Classical spins with Dzyaloshinskii–Moriya and single-ion terms on the fcc lattice, with J₁, D₁, J₂ and A

The infinite fcc lattice consists of the integer points (x, y, z) with x + y + z even, with metric R² = x² + y² + z². Each site has a classical unit vector S in three dimensions, and each pair of class 1 has the energy J₁ S·S′ + D₁ n·(S×S′) and each pair of class 2 has the energy J₂ S·S′. For the separation (x, y, z) from S to S′, n is the shortest integer vector along it. Each site adds A S_z².

class | R² | example | pairs per site
1 | 2 | (0,0,0) to (1,1,0) | 6
2 | 4 | (0,0,0) to (2,0,0) | 3

Bound the ground-state energy per site, E₀, for (J₁, D₁, J₂, A) = (−2, −3, 2, 3), (3, −5, 2, 2), (−6, −6, −3, −1) and (1, −5, −1, −1).

Decimal bounds are rounded outwards (lower ones down, upper ones up). Gaps come from the printed bounds.

The Luttinger–Tisza method relaxes |S| = 1 on every site to ⟨|S|²⟩ = 1 on average. The energy is then a quadratic form in Fourier modes, so E₀ ≥ min λ(k), where λ is the lowest eigenvalue of Λ = ½ Σ M e^(ik·r), summed over the separations r, with M the matrix of a bond S·MS′ (and twice the single-ion matrix at r = 0). Here k·r = ux + vy + wz. The nonzero upper entries are
Λ(x,x) = Λ(y,y) = 2J₁(cos u cos v + cos u cos w + cos v cos w) + J₂(cos 2u + cos 2v + cos 2w)
Λ(x,y) = 2D₁(i cos u sin w + i cos v sin w)
Λ(x,z) = −2D₁(i cos u sin v + i sin v cos w)
Λ(y,z) = 2D₁(i sin u cos v + i sin u cos w)
Λ(z,z) = 2J₁(cos u cos v + cos u cos w + cos v cos w) + J₂(cos 2u + cos 2v + cos 2w) + A

Symmetric points of the zone, with some exact eigenvalues, are:
k₁ = (0°, 0°, 0°): 6J₁ + 3J₂ (×2), 6J₁ + 3J₂ + A
k₂ = (180°, 0°, 0°): 3J₂ − 2J₁ (×2), 3J₂ + A − 2J₁
k₃ = (0°, 0°, 180°): 3J₂ − 2J₁ (×2), 3J₂ + A − 2J₁
k₄ = (180°, 0°, 90°): J₂ − 2J₁ (×2), J₂ + A − 2J₁
k₅ = (90°, 90°, 90°): −3J₂ (×2), A − 3J₂

For (−2, −3, 2, 3), the largest singular value of M is √22 in class 1 and 2 in class 2, and the single-ion term is at least 0, so term by term E₀ ≥ −6·√22 − 3·2 ≥ −34.15.
In floating point, λ = −6, 10, 10, 6, −6 at the symmetric points. The least found is −15.8198, at k = (31.5°, 31.5°, 61.3°). A grid of N steps along each reciprocal period misses at most B(2π/N)²/8, where B sums bounds on Λ's second derivatives in those phases. With B = 72, the grids N = 8, 64, 8192 (refined only where needed, in interval arithmetic) have the least λ = −15.7385, −15.8170, −15.8198, and so prove E₀ ≥ −21.3, −15.904, −15.8199, in 2 s.
Coplanar spins at azimuth k·r on the site at r, with k = (0°, 0°, 67.6°), all at polar angle 90° (as whenever none is given), turning right-handedly about (0,0,1) and averaged over a common phase, have energies per site, coupling by coupling, of (−7.04856, −11.09455, 2.58086, 0) and E ≤ −15.5622. So −15.8199 ≤ E₀ ≤ −15.5622. Relative to the size of the upper bound, the gaps were 119% (terms) and 1.7% (Luttinger–Tisza).

For (3, −5, 2, 2), the largest singular value of M is √59 in class 1 and 2 in class 2, and the single-ion term is at least 0, so term by term E₀ ≥ −6·√59 − 3·2 ≥ −52.09.
Here λ = 24, 0, 0, −4, −6 at the symmetric points. The least found is −15.8611, at k = (72.9°, 0°, 99.3°). With B = 105, the grids N = 8, 64, 8192 have the least λ = −15.6839, −15.8504, −15.8611, and so prove E₀ ≥ −23.8, −15.98, −15.8612, in 2 s.
Coplanar spins with periods (1,0,1), (0,2,0), (2,0,−2), pointing along [1049,−1435,916] at (0,0,0); [−1049,1435,−916] at (2,0,0); [−1049,−1436,−915] at (1,1,0); [1049,1436,915] at (0,1,1), have energies (0, −14.1030, −2, 0.4192) and E ≤ −15.6838. Coplanar spins with k = (87.2°, 0°, 87.2°), turning right-handedly about (1,0,1) and averaged over a common phase, have energies (0.60052, −14.81527, −1.98091, 1/2) and E ≤ −15.6956. So −15.8612 ≤ E₀ ≤ −15.6956. The gaps were 232% (terms) and 1.1% (Luttinger–Tisza).

For (−6, −6, −3, −1), the largest singular value of M is √108 in class 1 and 3 in class 2, and the single-ion term is at least −1, so term by term E₀ ≥ −6·√108 − 3·3 − 1 ≥ −72.36.
Here λ = −46, 2, 2, 8, 8 at the symmetric points. The least found is −52.9614, at k = (35.4°, 0°, 0°). With B = 153, the grids N = 8, 64, 8192 have the least λ = −52.4485, −52.9464, −52.9614, and so prove E₀ ≥ −64.3, −53.14, −52.9615, in 0.7 s.
Coplanar spins, optimized in the 8-site cell with periods (1,0,1), (0,1,1), (5,5,−6) (directions not listed), have energies (−30.7273, −14.6889, −6.3636, −0.3515) and E ≤ −52.1313. Coplanar spins with k = (35.4°, 0°, 0°), turning right-handedly about (1,0,0) and averaged over a common phase, have energies (−31.5631, −13.9027, −6.9866, −1/2) and E ≤ −52.9524. So −52.9615 ≤ E₀ ≤ −52.9524. The gaps were 37% (terms) and 0.017% (Luttinger–Tisza).

For (1, −5, −1, −1), the largest singular value of M is √51 in class 1 and 1 in class 2, and the single-ion term is at least −1, so term by term E₀ ≥ −6·√51 − 3·1 − 1 ≥ −46.85.
Here λ = 2, −6, −6, −4, 2 at the symmetric points. The least found is −19.9971, at k = (103.9°, 0°, 0°). With B = 78, the grids N = 8, 64, 8192 have the least λ = −19.5062, −19.9786, −19.9971, and so prove E₀ ≥ −25.6, −20.073, −19.9972, in 0.5 s.
Coplanar spins, optimized in the 8-site cell with periods (1,0,1), (2,0,−2), (0,4,0) (directions not listed), have energies (2, −19.9937, −1, −0.5125) and E ≤ −19.5062. Coplanar spins with k = (103.9°, 0°, 0°), turning right-handedly about (1,0,0) and averaged over a common phase, have energies (1.0391, −19.4143, −1.1154, −1/2) and E ≤ −19.9906. So −19.9972 ≤ E₀ ≤ −19.9906. The gaps were 134% (terms) and 0.033% (Luttinger–Tisza).